Two proposed lower bounds for three attracting masses, 2, 3 and 5

In the 3D continuum (ħ = 1), three particles with masses 2, 3 and 5 have
H = p₁²/4 + p₂²/6 + p₃²/10 − 5/r₁₂ − 1/r₁₃ − 3/r₂₃.
E is the bottom of the spectrum at zero total momentum.
Test these claims.
(a) Pair 12 has at least −15, and particle 3, with reduced mass 5/2, is bound best when the pair is one point, so E ≥ −15 − (5/2)·4²/2.
(b) With reduced masses 1.2, 10/7 and 15/8, no pair can lie below its own ground state, so E ≥ −15 − 5/7 − 135/16.

Final and intermediate bounds are rounded outwards (lower ones down, upper ones up), with their coefficients rounded in the safe direction. Gaps come from the printed bounds.

1. A trial state. Any state's mean energy bounds E from above. Put r₁₂ = x + y, r₁₃ = x + z, r₂₃ = y + z, with volume r₁₂r₁₃r₂₃ dx dy dz. For the weight exp(−αx − βy − γz), let Π = αβγ. In units of 1/Π³, the overlap (the integral of 1) is 2(α + β + γ)(αβ + αγ + βγ) − 4Π, and the integral of 1/r₁₂ is 2α²β² + (α + β + γ)Π. By parts, ψ = e^(−F) has ⟨p²⟩ = ⟨∇²F⟩/2. Take ψ = exp(−r₁₂ − r₁₃/2 − r₂₃).
ψ² has (α, β, γ) = (3, 4, 3), Π = 36 and overlap 2·10·33 − 4·36 = 516. 1/r₁₂ gives 2·12² + 360 = 648, 1/r₁₃ gives 2·9² + 360 = 522 and 1/r₂₃ gives 2·12² + 360 = 648.
Then p₁² gives 648 + (1/2)·522 = 909, p₂² gives 648 + 648 = 1296 and p₃² gives (1/2)·522 + 648 = 909. The kinetic energy is (1/4)·909 + (1/6)·1296 + 0.1·909 = 534.15 and the net attraction is 5·648 + 522 + 3·648 = 5706.
Multiplying the exponents by λ gives ⟨H⟩ ≤ 1.0352λ² − 11.058λ. At λ ≈ 5.341, E ≤ −11.058²/(4·1.0352) ≤ −29.53.

2. A bound that holds. Each of these momenta is conjugate to its pair's separation, and is squared using p₁ + p₂ + p₃ = 0:
k₁₂ = 2p₁/3 − p₂/3, k₁₂² = 2p₁²/3 + p₂²/3 − 2p₃²/9
k₁₃ = p₁/2 − p₃/2, k₁₃² = p₁²/2 − p₂²/4 + p₃²/2
k₂₃ = 0.3p₂ − 0.7p₃, k₂₃² = −0.21p₁² + 0.3p₂² + 0.7p₃²
The kinetic energy is at least 0.377k₁₂² + 0.0819k₁₃² + 0.204k₂₃², term by term:
p₁²: (2/3)·0.377 + (1/2)·0.0819 − 0.21·0.204 ≤ 1/4
p₂²: (1/3)·0.377 − (1/4)·0.0819 + 0.3·0.204 ≤ 1/6
p₃²: −(2/9)·0.377 + (1/2)·0.0819 + 0.7·0.204 ≤ 0.1
As ak² − g/r ≥ −g²/(4a), E ≥ −(25/0.377 + 1/0.0819 + 9/0.204)/4 ≥ −30.67.

3. The claims.
(a) comes to −35, and is sound. In Jacobi coordinates the kinetic energy has no cross term, and at fixed r₁₂ the outer part can be shared as 1 : 3 between two atoms.
(b) comes to −24.16 (rounded down), and is false: the trial state lies at least 5.37 below it. At zero total momentum the pairs' kinetic energies add up to the total only with the weights (mᵢ + mⱼ)/10, which are 1/2, 7/10 and 4/5.

Result: −30.67 ≤ E ≤ −29.53. Relative to the trial state's total binding, 29.53, the gaps are 3.9% (shared kinetic energy) and 18.5% (claim (a)).